The ground-state spin of Mn₇ as a ring of 7 with second-neighbour bonds

All 7 sites are Mn³⁺ (s = 2). H = Σ J Sᵢ·Sⱼ over 14 bonds (model values, cm⁻¹):
J = 20 on 1–3, 1–6, 2–4, 2–7, 3–5, 4–6, 5–7
J = 12 on 1–2, 1–7, 2–3, 3–4, 4–5, 5–6, 6–7
Without diagonalizing, which total spin from 0 to 14 has the least energy E(S)? M is the total Sᶻ.

Bounds are rounded outwards (lower ones down, upper ones up). Differences and the percentage come from the printed bounds.

Lieb–Mattis fails on the loop 1–2–3–1, with its 3 antiferromagnetic bonds. A best collinear state turns 2, 3, 6 down and frustrates 1–7, 2–3, 4–5, 5–7, for an energy −896 + 2×224 = −448 and |M| = 2.

S(A) sums the spins on the sites A, and a ⊗ b → c gives the sizes of two spins and of their sum. In a coupled state Sᵢ acts as gᵢS(A) (projection theorem), with g = 1 at first. Joining A to B adds the energy K times the product S(A)·S(B), where K = Σ J gᵢgⱼ over the bonds between them:
  Align S(2,6) to 4: g = 1/2.
  Align S(3,7) to 4: g = 1/2.
  S(3,7) with S₅, 4 ⊗ 2 → 2: product (6 − 20 − 6)/2 = −10, K = 2×20×(1/2) = 20, energy −200; g scales by (20 − 10)/6 = 5/3 and −2/3.
  S₁ with S(3,5,7), 2 ⊗ 2 → 2: product (6 − 6 − 6)/2 = −3, K = 20×(5/6) + 12×(5/6) = 80/3, energy −80; g scales by 1/2 and 1/2.
  S(1,3,5,7) with S₄, 2 ⊗ 2 → 4: product (20 − 6 − 6)/2 = 4, K = 12×(5/12) + 12×(−1/3) = 1, energy 4; g scales by 1/2 and 1/2.
  S(1,3,4,5,7) with S(2,6), 4 ⊗ 4 → 0: product (0 − 20 − 20)/2 = −20, K = 12×(1/4)×(1/2) + 20×(1/4)×(1/2) + 2×12×(5/24)×(1/2) + 2×20×(1/2)×(1/2) + 12×(−1/6)×(1/2) + 20×(5/24)×(1/2) = 211/12, energy −1055/3.
So min E ≤ −200 − 80 + 4 − 1055/3 = −1883/3, with S = 0. A matrix-product state certifies E(0) ≤ −712.1. Any sector with a lower bound above that is out.

Split H − 110M into solvable pieces, whose minima add up to a lower bound. M′ is a piece's own M:
  14 S₁·S₃ − 28M′ is least at 2 ⊗ 2 → 1: 14×(−5) − 28×1 = −98; likewise S₁·S₆, S₂·S₄, S₂·S₇, S₃·S₅, S₄·S₆ and S₅·S₇
  3 S(1,2,3)² − 18M′ is least at spin 2: 3×6 − 18×2 = −18; likewise S(1,2,7)², S(1,6,7)², S(2,3,4)², S(3,4,5)², S(4,5,6)² and S(5,6,7)²
Bonds in several pieces get their full J: 2×6 = 12 on 1–2; 14 + 6 = 20 on 1–3 (and bonds equivalent by symmetry). The pieces' fields total 2×28 + 3×18 = 110 on every site. Subtract the squares' s(s+1) terms, 378. The sum is −7×98 − 7×18 − 378 = −1190, so at M = S, E(S) ≥ −1190 + 110S. That reaches −712.1 at S ≈ 4.34, and excludes S ≥ 5.

A moment bound minimizes ⟨H⟩ requiring only ⟨O†O⟩ ≥ 0 for spin polynomials O of a given degree (at degree 3, scalars and vectors on connected sites), and that S² acts as S(S+1) in the moments used. Optimality adds two facts about a sector's lowest state: ⟨[H, Sᵢ·Sⱼ×Sₖ]⟩ = 0, and ⟨[O, [H, O]]⟩ ≥ 0 for O = Σ c Sᵢ·Sⱼ. Certified bounds on E(S) (costs are for S = 0), with a dash where one wasn't run:
S | multiplets | degree 1 (3 moments, <0.1 s) ≥ | degree 2 (27, <0.1 s) ≥ | + optimality (27, <0.1 s) ≥ | + degree 3 (154, 1 s) ≥ | trial ≤
0 | 260 | −868.97 | −718.68 | −718.02 | −712.13 | −712.10
1 | 735 | −853.92 | −704.71 | −703.27 | −695.98 | −693.36
2 | 1085 | −823.81 | −675.24 | – | – | –
3 | 1260 | −778.64 | −630.61 | – | – | –
4 | 1260 | −718.43 | −570.55 | – | – | –
The spins not listed are already excluded.

Degree 1 removes none; degree 2 removes S = 1 to 4. E(0) is enclosed to 0.03 cm⁻¹ (0.0042% of 712.1). So the ground state has S = 0, and not the collinear 2. The lowest level of another spin lies between −695.98 + 712.1 = 16.12 and −693.36 + 712.13 = 18.77 cm⁻¹ higher.

Uncertified, symmetrized ⟨Sᵢ·Sⱼ⟩ at S = 0 in the last relaxation (trial state in brackets), for one bond of each symmetry class: −1.02 (−1.02) on 1–2, −4.47 (−4.47) on 1–3.